Is there a complete gap above band 2 of a body-centred tetragonal lattice with space group I4₁/amd?

An atom in the infinite continuum has H = −∇² + V with

V = −2 (cos x cos z − sin y sin z).

The coordinates are the phases bᵢ·r of the conventional cell's reciprocal basis, so ∇² = ∂x² + ∂y² + 0.75∂z², with energies in units of ħ²b₁²/2m. Reciprocal vectors G = (h, j, l) have integer entries with h + j + l even, and |G|² = h² + j² + 0.75l². Bound Δ = min E₃(k) − max E₂(k), over the whole Brillouin zone of the primitive cell.

Bounds are rounded outwards (lower ones down, upper ones up), and squared distances are rounded up. Percentages and bounds on Δ come from the printed numbers, unless marked “before rounding” or “by slope”.

Term by term V ≥ −(2×2) = −4, and subdividing the cell proves V ≥ v = −2.83. Treated as separate oscillators (uncertified), the wells give Δ ≈ 1.7.

well at (in units of π) | per primitive cell | V | curvatures κ | quanta √(2κ) | lowest level
(0, 3/2, 1/4) | 2 | −2.83 | 1.41, 1.41, 2.12 | 1.68, 1.68, 2.06 | −0.12

Symmetry and time reversal leave 1/16 of the zone, a polyhedron with corners Γ = (0, 0, 0), (1/2, 1/2, 0), (1/2, 1/2, 1/2), (0, 0, 1), (7/8, 0, 0), (1/8, 0, 1), (7/8, 1/8, 0) and (1/8, 1/8, 1), where |k|² ≤ 25/32. Plane waves up to a cutoff give upper bounds. On the rest H(k) ≥ d(G) = (|G| − |k|max)² − 2.83. If every d exceeds 0.8, subtracting Σ V|G⟩⟨G|V/(d − 0.8) over them (Schur) gives a lower matrix, whose levels below 0.8 are lower bounds at every k. Where a coarse search puts the edges, the two matrices give:

G² up to | waves | least d | E₂ at Γ | E₃ at (0, 0, 1)
5 | 27 | (√5.75 − 0.884)² − 2.83 ≈ −0.5 | ≤ 0.247, no lower bound | ≤ 0.491, no lower bound
8 | 63 | (√9.75 − 0.884)² − 2.83 ≈ 2.2 | [0.125, 0.138] | [0.366, 0.408]
14 | 145 | (√15.75 − 0.884)² − 2.83 ≈ 6.7 | [0.13498, 0.13530] | [0.39541, 0.39630]
23.75 | 305 | (√25.75 − 0.884)² − 2.83 ≈ 14.7 | [0.135170, 0.135171] | [0.395820, 0.395822]

With 305 waves, the symmetry points and corners show that Δ ≤ 0.396 − 0.135 = 0.261:

k | levels for V = 0 | lower bands, roughly | E₂ | E₃
Γ | 0, 7/4 (×8) | −0.87 | [0.135, 0.136] | [0.679, 0.680]
(1/2, 0, 1/2) | 7/16 (×2), 23/16 (×4) | −0.69 | [−0.299, −0.298] | [0.536, 0.537]
(1/2, 1/2, 0) | 1/2 (×2), 5/4 (×4) | −0.53 | [−0.530, −0.529] | [0.623, 0.624]
(1/2, 1/2, 1/2) | 11/16 (×4) | −0.53 | [−0.526, −0.525] | [0.541, 0.542]
(0, 0, 1) | 3/4 (×2), 1 (×4) | −0.48 | [−0.478, −0.477] | [0.395, 0.396]
(7/8, 0, 0) | 0.77 (×3) | −0.50 | [−0.465, −0.464] | [0.404, 0.405]
(7/8, 1/8, 0) | 25/32 (×4) | −0.49 | [−0.486, −0.485] | [0.416, 0.417]

In between, use that H(k) − |k|² is affine in k. Cut the domain into five cells and freeze the two lowest states of each centre. Their top Ritz value is at least E₂ and convex in k, so the corners prove E₂ ≤ 0.684:

corners | top Ritz value there
Γ, (0, 0, 1), (1/8, 0, 1), (1/8, 1/8, 1) | 0.684, −0.423, −0.425, −0.427
Γ, (1/2, 1/2, 0), (1/2, 1/2, 1/2), (7/8, 1/8, 0) | 0.489, −0.453, −0.325, −0.254
Γ, (1/2, 1/2, 1/2), (1/8, 0, 1), (1/8, 1/8, 1) | 0.560, −0.216, −0.272, −0.347
Γ, (1/2, 1/2, 1/2), (7/8, 0, 0), (1/8, 0, 1) | 0.461, −0.295, 0.044, 0.134
Γ, (1/2, 1/2, 1/2), (7/8, 0, 0), (7/8, 1/8, 0) | 0.460, −0.166, −0.309, −0.338

For E₃, cut the domain afresh, and in each cell add to the lower matrix a large multiple of the projector on the centre's two lowest states. That has rank two, so the least eigenvalue μ is still at most E₃. For any point c, μ − |k − c|² is concave in k, so its least value at the corners bounds the whole cell. With rounded entries this gives E₃ ≥ −0.200:

corners | μ there | c | squared distance to c | least difference
Γ, (0, 0, 1), (1/8, 0, 1), (1/8, 1/8, 1) | 0.615, 0.383, 0.395, 0.385 | (0.06, 0.06, 0.65) | 0.325, 0.100, 0.100, 0.101 | 0.283
Γ, (1/2, 1/2, 0), (1/2, 1/2, 1/2), (7/8, 1/8, 0) | 0.442, 0.572, 0.387, 0.242 | (0.54, 0.14, 0.08) | 0.316, 0.136, 0.264, 0.118 | 0.123
Γ, (1/2, 1/2, 1/2), (1/8, 0, 1), (1/8, 1/8, 1) | 0.534, 0.354, 0.301, 0.359 | (0.23, 0.17, 0.63) | 0.380, 0.195, 0.143, 0.116 | 0.154
Γ, (1/2, 1/2, 1/2), (7/8, 0, 0), (1/8, 0, 1) | 0.476, 0.374, 0.121, 0.137 | (0.5, 0, 0.49) | 0.431, 0.251, 0.321, 0.336 | −0.200
Γ, (1/2, 1/2, 1/2), (7/8, 0, 0), (7/8, 1/8, 0) | 0.442, 0.300, 0.274, 0.293 | (0.53, 0.17, 0.17) | 0.332, 0.192, 0.170, 0.143 | 0.104

Conversely, E₂ ≥ 0.1351706 at Γ and E₃ ≤ 0.3958217 at (0, 0, 1), so Δ ≤ 0.2606511. The slack is the distance to that, as a share of its size. Now bisect the worst cell repeatedly, each half keeping its parent's bound if that is better. Here the corner values and distances aren't rounded. For comparison, the last column uses only that √(E + 2.83) has slope at most 1 in k, with at least as many cells.

cells | max E₂ ≤ | min E₃ ≥ | Δ ≥ | slack | time | Δ ≥, by slope
5 + 5 | 0.684 | −0.199 | −0.883 | 439% | 0.4 s | −3.707
8 + 8 | 0.489 | 0.107 | −0.382 | 247% | 0.7 s | −3.186
40 + 40 | 0.227 | 0.316 | 0.089 | 66% | 4.1 s | −1.625
200 + 200 | 0.13518 | 0.39494 | 0.25976 | 0.34% | 20 s | −0.639
200 + 800 | 0.1351725 | 0.3958206 | 0.2606481 | 0.0012% | 67 s | −0.168

So 0.2606481 ≤ Δ ≤ 0.2606511, and the gap is complete. Before rounding, the cutoff's uncertainty in the two levels behind the upper bound makes up 42% of this interval. Discarding the cells whose bounds rule them out puts the maximum within 0.0069 of Γ and the minimum within 0.0085 of (0, 0, 1), up to symmetry, so the gap is indirect. The oscillator estimate is about 6.5 times the gap.

The same proof at other depths gives:

V scaled by | max E₂ | min E₃ | Δ
0.25 | [1.465, 1.466] | [0.723, 0.740] | [−0.743, −0.725]
0.5 | [1.048, 1.049] | [0.735, 0.744] | [−0.314, −0.304]
0.75 | [0.601, 0.602] | [0.624, 0.640] | [0.022, 0.039]
1 | [0.1351706, 0.1351725] | [0.3958206, 0.3958217] | [0.2606481, 0.2606511]

The gap opens between 0.5 and 0.75 times this depth.